Density-matrix bounds for HNSe as the N–Se bond stretches, (10e, 8o)

The model geometry is Cs, with these bond lengths in Å: N–Se 1.71; N–H 1.03. Angle: H–N–Se 108°. From there N–Se is set to r = 1.5, 1.71, 2.1, 2.5, 2.9, 3.4 and 4.3 Å, the pieces moving rigidly. At each point H is the Coulomb Hamiltonian of 10 electrons in the 8 natural orbitals of a ¹A′ CASSCF/def2-SVP solution, with 16 inner orbitals (12 a′, 4 a″) kept full. This finite model is defined by its integrals in double precision, and its lower bounds say nothing about the continuum.

Orbitals at 1.71 Å (Cs labels; main atomic weights):
1 (a′): mainly s; Se 4s 77%, N 2s 17%
2 (a′): mixed; N 2s 56%, N 2p 21%
3 (a′): σ(N–H); N 2p 59%, H 1s 35%
4 (a′): σ(N–Se); N 2p 56%, Se 4p 39%
5 (a″): π(N–Se); N 2p 50%, Se 4p 49%
6 (a″): π*(N–Se); N 2p 50%, Se 4p 49%
7 (a′): σ*(N–Se); Se 4p 48%, N 2p 29%
8 (a′): σ*(N–H); H 1s 56%, N 2p 27%

E(r) is H's lowest singlet eigenvalue, in millihartree (mEh) from −2454.435 hartree. The correlation energy will mean its depth below the restricted Hartree–Fock solution of H that is reached from Φ, the closed-shell determinant of these orbitals with most weight in that state. How do the lower bounds hold up along this path, and do MP2 or coupled cluster fall below them?

Energy bounds are rounded outwards (lower ones down, upper ones up), and MP2, CCSD and CCSD(T) energies towards E. The bounds' gaps, and the percentages that follow, come from the printed numbers.

⟨H⟩ is linear in the one- and two-electron density matrices (the moments), so its minimum under conditions that every state obeys is a lower bound, here certified in interval arithmetic. The minimizing moments are called the optimum. With annihilators a, occupations n = a†a and their total N, ⟨B†B⟩ ≥ 0 for any linear combination B of monomials aa (D), a†a† (Q) or a†a (G). For aaa (T1) or a†aa (T2), the three-electron terms cancel in ⟨B†B + BB†⟩ ≥ 0. The moments are spin-invariant, and obey the sum rules ⟨X(N − 10)⟩ = ⟨XS_z⟩ = 0 for X = 1 or a†a.

Full CI gives the trial state Ψ (¹A′), which is numerically exact, so the gaps below are the lower bounds' own slack.
r | natural occupations | weight of Φ | correlation energy | E ≤
1.5 Å | 2.00 1.99 1.98 1.98 1.93 0.08 0.02 0.02 | 0.94 | 99.0 | −65.518
1.71 Å | 2.00 1.99 1.98 1.96 1.88 0.13 0.04 0.03 | 0.91 | 121 | −121.558
2.1 Å | 2.00 1.99 1.97 1.90 1.69 0.31 0.10 0.03 | 0.79 | 170 | −88.915
2.5 Å | 2.00 1.99 1.97 1.69 1.36 0.64 0.31 0.03 | 0.57 | 188 | −46.978
2.9 Å | 2.00 2.00 1.98 1.40 1.13 0.87 0.60 0.03 | 0.36 | 192 | −31.602
3.4 Å | 2.00 2.00 1.98 1.18 1.04 0.96 0.82 0.03 | 0.25 | 199 | −26.659
4.3 Å | 2.00 2.00 1.98 1.04 1.01 0.99 0.96 0.03 | 0.20 | 204 | −24.830

Lower bounds, with each gap as a share of the correlation energy:
r | DQ | DQG | DQG+T1 | DQG+T1+T2
1.5 Å | −455 (393%) | −73.56 (8.1%) | −70.04 (4.6%) | −65.874 (0.36%)
1.71 Å | −586 (384%) | −132.50 (9.0%) | −127.95 (5.3%) | −122.161 (0.50%)
2.1 Å | −710 (365%) | −105.28 (9.6%) | −98.30 (5.5%) | −90.268 (0.80%)
2.5 Å | −779 (389%) | −60.33 (7.1%) | −53.87 (3.7%) | −48.223 (0.66%)
2.9 Å | −825 (413%) | −41.82 (5.3%) | −34.90 (1.7%) | −32.027 (0.22%)
3.4 Å | −875 (426%) | −33.34 (3.4%) | −28.041 (0.69%) | −26.772 (0.057%)
4.3 Å | −945 (451%) | −29.57 (2.3%) | −25.360 (0.26%) | −24.858 (0.014%)
mean seconds | 0.2 | 0.3 | 0.7 | 5.5

Next is the DQG optimum, uncertified. An eigenvalue is the least value of a condition's mean square over B with coefficients of norm 1 (– if above −10⁻⁵).
r | DQG gap | largest difference from Ψ's occupations | T1 eigenvalue | T2 eigenvalue | gap closed by T1
1.5 Å | 8.042 | 0.013 | −0.0045 | −0.0063 | 44%
1.71 Å | 10.942 | 0.022 | −0.0056 | −0.0091 | 42%
2.1 Å | 16.365 | 0.014 | −0.016 | −0.031 | 43%
2.5 Å | 13.352 | 0.041 | −0.022 | −0.039 | 48%
2.9 Å | 10.218 | 0.056 | −0.047 | −0.080 | 68%
3.4 Å | 6.681 | 0.055 | −0.056 | −0.090 | 79%
4.3 Å | 4.74 | 0.032 | −0.067 | −0.10 | 89%

At 1.71 Å, Ψ has the leading weights |22222000⟩ 0.906, |22220200⟩ 0.048, |22211110⟩ 0.017 (digits are occupations of that point's natural orbitals, in order). The DQG optimum violates T1, for example on orbitals 3 [σ(N–H)], 4 [σ(N–Se)], 7 [σ*(N–Se)] and 8 [σ*(N–H)]. Take B₁ = a₇↑a₃↓a₃↑ and B₂ = a₈↓a₄↑a₃↑ (braces are anticommutators).
rounded mean of | Ψ | DQG
{B₁†, B₁} = n₃↑n₃↓n₇↑ + (1−n₃↑)(1−n₃↓)(1−n₇↑) = 1 − n₃↑ − n₃↓ − n₇↑ + n₃↑n₃↓ + n₃↑n₇↑ + n₃↓n₇↑ | 0.0264 | 0.0284
{B₂†, B₂} = n₃↑n₄↑n₈↓ + (1−n₃↑)(1−n₄↑)(1−n₈↓) | 0.0027 | 0.0004
{B₁†, B₂} = [n₃↑ + (1−n₃↑)]a†₃↓a†₇↑a₈↓a₄↑ = a†₃↓a†₇↑a₈↓a₄↑ | −0.0067 | −0.0070
In the last column the cross term's size exceeds the Cauchy–Schwarz limit √(0.0284×0.0004) = 0.0034. For B = B₁ + 3B₂, ⟨B†B + BB†⟩ = 0.0284 + 9×0.0004 − 6×0.0070 = −0.0100, against 0.0105 in Ψ. Alone, this 2×2 block gives E ≥ −132.44, closing 0.5% of the gap.

That optimum also violates T2, for example on orbitals 4 [σ(N–Se)], 6 [π*(N–Se)] and 7 [σ*(N–Se)]. For B = a†₆↓a₇↑a₄↑, {B†, B} = n₄↑(1−n₆↓)n₇↑ + (1−n₄↑)n₆↓(1−n₇↑) = n₆↓ − n₄↑n₆↓ + n₄↑n₇↑ − n₆↓n₇↑ has the mean 0.0018 in Ψ, but −0.0017 in that optimum. Alone, this inequality gives E ≥ −132.47, closing 0.3% of the gap.

At 2.1 Å, where the DQG gap is largest in mEh, Ψ has the leading weights |22222000⟩ 0.792, |22220200⟩ 0.122, |22211110⟩ 0.031. The DQG optimum violates T1, for example on orbitals 4 [σ(N–Se)], 5 [π(N–Se)], 6 [π*(N–Se)] and 7 [σ*(N–Se)]. Take B₁ = a₆↓a₆↑a₄↑ and B₂ = a₇↑a₆↑a₅↓.
rounded mean of | Ψ | DQG
{B₁†, B₁} = n₄↑n₆↑n₆↓ + (1−n₄↑)(1−n₆↑)(1−n₆↓) = 1 − n₄↑ − n₆↑ − n₆↓ + n₄↑n₆↑ + n₄↑n₆↓ + n₆↑n₆↓ | 0.149 | 0.166
{B₂†, B₂} = n₅↓n₆↑n₇↑ + (1−n₅↓)(1−n₆↑)(1−n₇↑) | 0.005 | −0.001
{B₁†, B₂} = [n₆↑ + (1−n₆↑)]a†₄↑a†₆↓a₇↑a₅↓ = a†₄↑a†₆↓a₇↑a₅↓ | 0.020 | 0.035
The last column's −0.001 for B₂ is already impossible, and the cross term makes it worse. For B = B₁ − 3B₂, ⟨B†B + BB†⟩ = 0.166 − 9×0.001 − 6×0.035 = −0.053, against 0.074 in Ψ. Alone, this 2×2 block gives E ≥ −104.69, closing 3.6% of the gap.

That optimum also violates T2, for example on orbitals 4 [σ(N–Se)], 5 [π(N–Se)], 6 [π*(N–Se)] and 7 [σ*(N–Se)]. Take B₁ = a†₇↓a₆↓a₆↑ and B₂ = a†₄↓a₆↓a₅↑.
rounded mean of | Ψ | DQG
{B₁†, B₁} = n₆↑n₆↓(1−n₇↓) + (1−n₆↑)(1−n₆↓)n₇↓ = n₇↓ + n₆↑n₆↓ − n₆↑n₇↓ − n₆↓n₇↓ | 0.151 | 0.164
{B₂†, B₂} = (1−n₄↓)n₅↑n₆↓ + n₄↓(1−n₅↑)(1−n₆↓) | 0.005 | −0.002
{B₁†, B₂} = [n₆↓ + (1−n₆↓)]a†₄↓a†₆↑a₇↓a₅↑ = a†₄↓a†₆↑a₇↓a₅↑ | 0.020 | 0.035
The last column's −0.002 for B₂ is already impossible, and the cross term makes it worse. For B = B₁ − 3B₂, ⟨B†B + BB†⟩ = 0.164 − 9×0.002 − 6×0.035 = −0.064, against 0.076 in Ψ. Alone, this 2×2 block gives E ≥ −104.82, closing 2.8% of the gap.

At 4.3 Å, Ψ has the leading weights |22211110⟩ 0.245, |22222000⟩ 0.196, |22220200⟩ 0.193. The DQG optimum violates T1, for example on orbitals 4 [σ(N–Se)], 5 [π(N–Se)], 6 [π*(N–Se)] and 7 [σ*(N–Se)]. Take B₁ = a₆↓a₆↑a₄↑ and B₂ = a₇↓a₆↑a₅↑.
rounded mean of | Ψ | DQG
{B₁†, B₁} = n₄↑n₆↑n₆↓ + (1−n₄↑)(1−n₆↑)(1−n₆↓) = 1 − n₄↑ − n₆↑ − n₆↓ + n₄↑n₆↑ + n₄↑n₆↓ + n₆↑n₆↓ | 0.374 | 0.502
{B₂†, B₂} = n₅↑n₆↑n₇↓ + (1−n₅↑)(1−n₆↑)(1−n₇↓) | 0.166 | 0.018
{B₁†, B₂} = [n₆↑ + (1−n₆↑)]a†₄↑a†₆↓a₇↓a₅↑ = a†₄↑a†₆↓a₇↓a₅↑ | 0.249 | 0.184
In the last column the cross term's size exceeds the Cauchy–Schwarz limit √(0.502×0.018) = 0.095. For B = B₁ − 2B₂, ⟨B†B + BB†⟩ = 0.502 + 4×0.018 − 4×0.184 = −0.162, against 0.042 in Ψ. Alone, this 2×2 block gives E ≥ −29.54, closing 0.6% of the gap.

MP2, CCSD (iterated from the CISD amplitudes) and CCSD(T) are floating-point values for the same H, on the restricted Hartree–Fock solution that Φ relaxes to. A value below a lower bound is marked with the first rung that shows it. A – means that the method was not run, the reference being too poor, or did not converge. A ? means that the printed bounds do not decide. Unmarked values lie above E.
r | HOMO–LUMO gap (hartree) | MP2 | CCSD | CCSD(T)
1.5 Å | 0.64 | −53.6 | −64.46 | −64.94
1.71 Å | 0.50 | −108.2 | −119.5 | −120.39
2.1 Å | 0.35 | −54.3 | −81.2 | −89.78 ?
2.5 Å | 0.34 | 96.7 | −31.2 | −144.8 < DQG
2.9 Å | 0.33 | 127.8 | – | –
3.4 Å | 0.32 | 141.5 | – | –
4.3 Å | 0.31 | 149.0 | – | –
CCSD(T) is below this H's exact energy at 2.5 Å, by at least −48.223 − (−144.8) = 96.577 mEh (51% of the correlation energy).

One point's lower bound and another's upper bound enclose E(4.3 Å) − E(1.71 Å), which the trial energies put at 96.728.
conditions | at least | at most | width over that
DQG | −29.57 − (−121.558) = 91.988 | −24.830 − (−132.50) = 107.67 | 16%
DQG+T1 | −25.360 − (−121.558) = 96.198 | −24.830 − (−127.95) = 103.12 | 7.2%
DQG+T1+T2 | −24.858 − (−121.558) = 96.7 | −24.830 − (−122.161) = 97.331 | 0.65%
DQG proves that 1.71 Å is the lowest of these points in this orbital space, whereas DQ cannot rule out 1.5 Å, 2.1 Å, 2.5 Å, 2.9 Å, 3.4 Å or 4.3 Å.